Two-electron density-matrix bounds for CF₂⁻, (7e, 6o)

The model geometry is C2v, with these bond lengths in Å: each C–F 1.43. Angle: F1–C–F2 100°. H is the Coulomb Hamiltonian of 7 electrons in the 6 natural orbitals of a ²B₁ CASSCF/cc-pVTZ solution, with 9 inner orbitals (4 a₁, 1 a₂, 1 b₁, 3 b₂) kept full. This finite model is defined by its integrals in double precision, and its lower bounds say nothing about the continuum.

Orbitals (C2v labels; main atomic weights):
1 (a₁): on C; C 2s 69%, F 2p 15%
2 (a₁): σ(C–F); F 2p 67%, C 2p 27%
3 (b₂): σ(C–F); F 2p 75%, C 2p 20%
4 (b₁): C 2pπ
5 (a₁): σ*(C–F); C 2p 45%, F 2p 22%
6 (b₂): σ*(C–F); C 2p 65%, F 2p 16%, non-valence 13%

The determinant Φ with occupations |222100⟩ and unpaired spins up lies at −236.7239 hartree. E is H's lowest doublet eigenvalue, in millihartree (mEh) from there, and −E will be called the correlation energy. How closely does each positivity condition bound E, and what does it forbid?

Energy bounds are rounded outwards (lower ones down, upper ones up). The gaps and percentages that follow come from the printed numbers, and are rounded down where marked ≥.

⟨H⟩ is linear in the one- and two-electron density matrices (the moments), so its minimum under conditions that every state obeys is a lower bound, here certified in interval arithmetic. The minimizing moments are called the optimum. With annihilators a, occupations n = a†a and their total N, ⟨B†B⟩ ≥ 0 for any linear combination B of monomials aa (D), a†a† (Q) or a†a (G). For aaa (T1) or a†aa (T2), the three-electron terms cancel in ⟨B†B + BB†⟩ ≥ 0. With S_z = S = 1/2, the sum rules are ⟨X(N↑ − 4)⟩ = ⟨X(N↓ − 3)⟩ = ⟨XS₊⟩ = 0 for X = 1 or a†a. They fix 6 ↑↑, 12 ↑↓ and 3 ↓↓ electron pairs, and 1, 6 and 3 hole pairs. The 314 distinct moments fill blocks of these sizes.
operators | A₁ | A₂ | B₁ | B₂
D, Q, ΔS_z = 0 | 14 | 4 | 6 | 12
D, Q, ΔS_z = ±1 | 4 | 2 | 3 | 6
G, ΔS_z = 0 | 28 | 8 | 12 | 24
G, ΔS_z = ±1 | 14 | 4 | 6 | 12
T1, ΔS_z = ±1/2 | 27 | 18 | 17 | 28
T1, ΔS_z = ±3/2 | 4 | 6 | 4 | 6
T2, ΔS_z = ±1/2 | 99 | 54 | 57 | 96
T2, ΔS_z = ±3/2 | 27 | 18 | 17 | 28

H couples Φ by V = 210 mEh to a function with occupations |211111⟩ that lies Δ = 2503 above it, so those two alone reach about Δ/2 − √(V² + Δ²/4) = −17. Full CI (49 ²B₁ functions) gives a state Ψ with the leading weights |222100⟩ 0.975, |211111⟩ 0.010, |202120⟩ 0.0039, |220120⟩ 0.0032, |220102⟩ 0.0029, |202102⟩ 0.0015 and occupations 1.996, 1.978, 1.977, 1.000, 0.027, 0.022. Ψ proves E ≤ −50.8681 and is numerically exact, so a lower bound's gap to that is its own slack. Among cheaper upper bounds, CISD (27 functions) gives −50.21 and CISDT (44 functions) gives −50.36, with excitations counted by orbital occupations.

In the ladder, Pauli caps each spin orbital at one electron. An eigenvalue is the least value of a condition's mean square over B with coefficients of norm 1, and the last column has those below −10⁻⁵ of the next two conditions, at each optimum.
conditions | E ≥ | gap | gap over −E | seconds | eigenvalues
D | −4140 | 4089.1319 | 8039% | 0.06 | Q −2.5, G −8.9
D+Pauli | −1966 | 1915.1319 | 3765% | 0.05 | Q −1.0, G −4.3
DQ | −87.0 | 36.1319 | 71% | 0.07 | G −0.10, T1 −0.046
DG | −57.93 | 7.0619 | 14% | 0.1 | Q −0.014, T1 −0.015
DQG | −52.839 | 1.9709 | 3.9% | 0.1 | T1 −0.0019, T2 −0.0027
DQG+T1 | −51.382 | 0.5139 | 1.0% | 0.3 | T2 −0.00064
DQG+T2 | −50.8734 | 0.0053 | 0.010% | 1.3 | –
DQG+T1+T2 | −50.8730 | 0.0049 | 0.0096% | 1.5 | –

D alone lets orbital 3 [σ(C–F)] hold 3.47 electrons, and Pauli closes 53% of the D gap.

The D+Pauli optimum violates Q, for example on orbitals 1 [on C] and 6 [σ*(C–F)]. For B = a†₁↑a†₆↑, B†B = (1−n₁↑)(1−n₆↑) = 1 − n₁↑ − n₆↑ + n₁↑n₆↑ has the rounded mean 0.000 in Ψ, but −0.789 in that optimum. In all, Q closes 98% of the D+Pauli gap. Imposing this inequality alone gives E ≥ −1937, or 1.5% of the gain from Q. All of Q on these 2 orbitals gives E ≥ −1913, or 2.8% of that gain.

The DQ optimum violates G, for example on orbitals 5, 6 [σ*(C–F)]. For B = a†₅↓a₆↓, B†B = (1−n₅↓)n₆↓ = n₆↓ − n₅↓n₆↓ has the mean 0.010 in Ψ, but −0.011 in that optimum. In all, G closes 95% of the DQ gap. Imposing this inequality alone gives E ≥ −86.1, or 2.6% of the gain from G. All of G on these 2 orbitals gives E ≥ −77.0, or 29% of that gain.

The DG optimum violates Q, for example on orbitals 1 [on C] and 6 [σ*(C–F)]. Take B₁ = a†₆↑a†₆↓ and B₂ = a†₁↑a†₁↓.
rounded mean of | Ψ | DG
B₁†B₁ = (1−n₆↑)(1−n₆↓) = 1 − n₆↑ − n₆↓ + n₆↑n₆↓ | 0.9838 | 0.9823
B₂†B₂ = (1−n₁↑)(1−n₁↓) = 1 − n₁↑ − n₁↓ + n₁↑n₁↓ | 0.0010 | 0.0030
B₁†B₂ = a₆↓a₆↑a†₁↑a†₁↓ = a†₁↑a†₁↓a₆↓a₆↑ | −0.0272 | −0.0720
In the last column the cross term's size exceeds the Cauchy–Schwarz limit √(0.9823×0.0030) = 0.0543. For B = B₁ + 10B₂, ⟨B†B⟩ = 0.9823 + 100×0.0030 − 20×0.0720 = −0.1577, against 0.5398 in Ψ. In all, Q closes 72% of the DG gap. Imposing this 2×2 block alone gives E ≥ −57.62, or 6.1% of the gain from Q. All of Q on these 2 orbitals gives E ≥ −57.61, or 6.3% of that gain.

The DQG optimum violates T1, for example on orbitals 2 [σ(C–F)] and 4 [C 2pπ]. For B = a₄↓a₄↑a₂↓ (braces are anticommutators), {B†, B} = n₂↓n₄↑n₄↓ + (1−n₂↓)(1−n₄↑)(1−n₄↓) = 1 − n₂↓ − n₄↑ − n₄↓ + n₂↓n₄↑ + n₂↓n₄↓ + n₄↑n₄↓ has the rounded mean 0.0000 in Ψ, but −0.0010 in that optimum. In all, T1 closes 74% of the DQG gap. Imposing this inequality alone gives E ≥ −52.809, or 2.1% of the gain from T1. All of T1 on these 2 orbitals gives E ≥ −52.809, or 2.1% of that gain.

The DQG optimum violates T2, for example on orbitals 4 [C 2pπ] and 6 [σ*(C–F)]. For B = a†₆↑a₄↓a₄↑, {B†, B} = n₄↑n₄↓(1−n₆↑) + (1−n₄↑)(1−n₄↓)n₆↑ = n₆↑ + n₄↑n₄↓ − n₄↑n₆↑ − n₄↓n₆↑ has the rounded mean 0.0000 in Ψ, but −0.0007 in that optimum. In all, T2 closes 99.7% of the DQG gap. Imposing this inequality alone gives E ≥ −52.821, or 0.9% of the gain from T2. All of T2 on these 2 orbitals gives E ≥ −52.821, or 0.9% of that gain.

The DQG+T1 optimum violates T2, for example on orbitals 1 [on C] and 4 [C 2pπ]. For B = a†₁↑a₄↓a₄↑, {B†, B} = (1−n₁↑)n₄↑n₄↓ + n₁↑(1−n₄↑)(1−n₄↓) = n₁↑ − n₁↑n₄↑ − n₁↑n₄↓ + n₄↑n₄↓ has the rounded mean 0.00000 in Ψ, but −0.00008 in that optimum. In all, T2 closes 99.0% of the DQG+T1 gap. Imposing this inequality alone gains next to nothing. All of T2 on these 2 orbitals gains next to nothing.

The optima's moments, here and above, are uncertified. In this selection, n with no arrow counts both spins, and S is an orbital's spin.
rounded mean of | Ψ | DQG+T1+T2 | DQG+T1 | DQG | DQ
n₁ | 1.996 | 1.996 | 1.996 | 1.995 | 1.980
n₂ | 1.978 | 1.978 | 1.977 | 1.977 | 1.968
n₃ | 1.977 | 1.977 | 1.977 | 1.977 | 1.968
n₄ | 1.000 | 1.000 | 1.000 | 1.000 | 1.018
n₅ | 0.027 | 0.027 | 0.028 | 0.028 | 0.034
n₆ | 0.022 | 0.022 | 0.022 | 0.023 | 0.032
a†₅↑a†₅↓a₂↓a₂↑ | −0.062 | −0.062 | −0.064 | −0.072 | −0.098
a†₅↑a†₅↓a₃↓a₃↑ | −0.056 | −0.056 | −0.054 | −0.048 | −0.069
a†₆↑a†₆↓a₃↓a₃↑ | −0.054 | −0.054 | −0.056 | −0.062 | −0.095
S₂·S₃ | −0.008 | −0.008 | −0.008 | −0.008 | −0.008
S₅·S₆ | −0.008 | −0.008 | −0.008 | −0.007 | −0.004

So −50.8730 ≤ E ≤ −50.8681. CISD provably holds at least 50.21/52.839 ≥ 95.0% of the correlation energy by DQG, and 50.21/50.8730 ≥ 98.6% by DQG+T1+T2.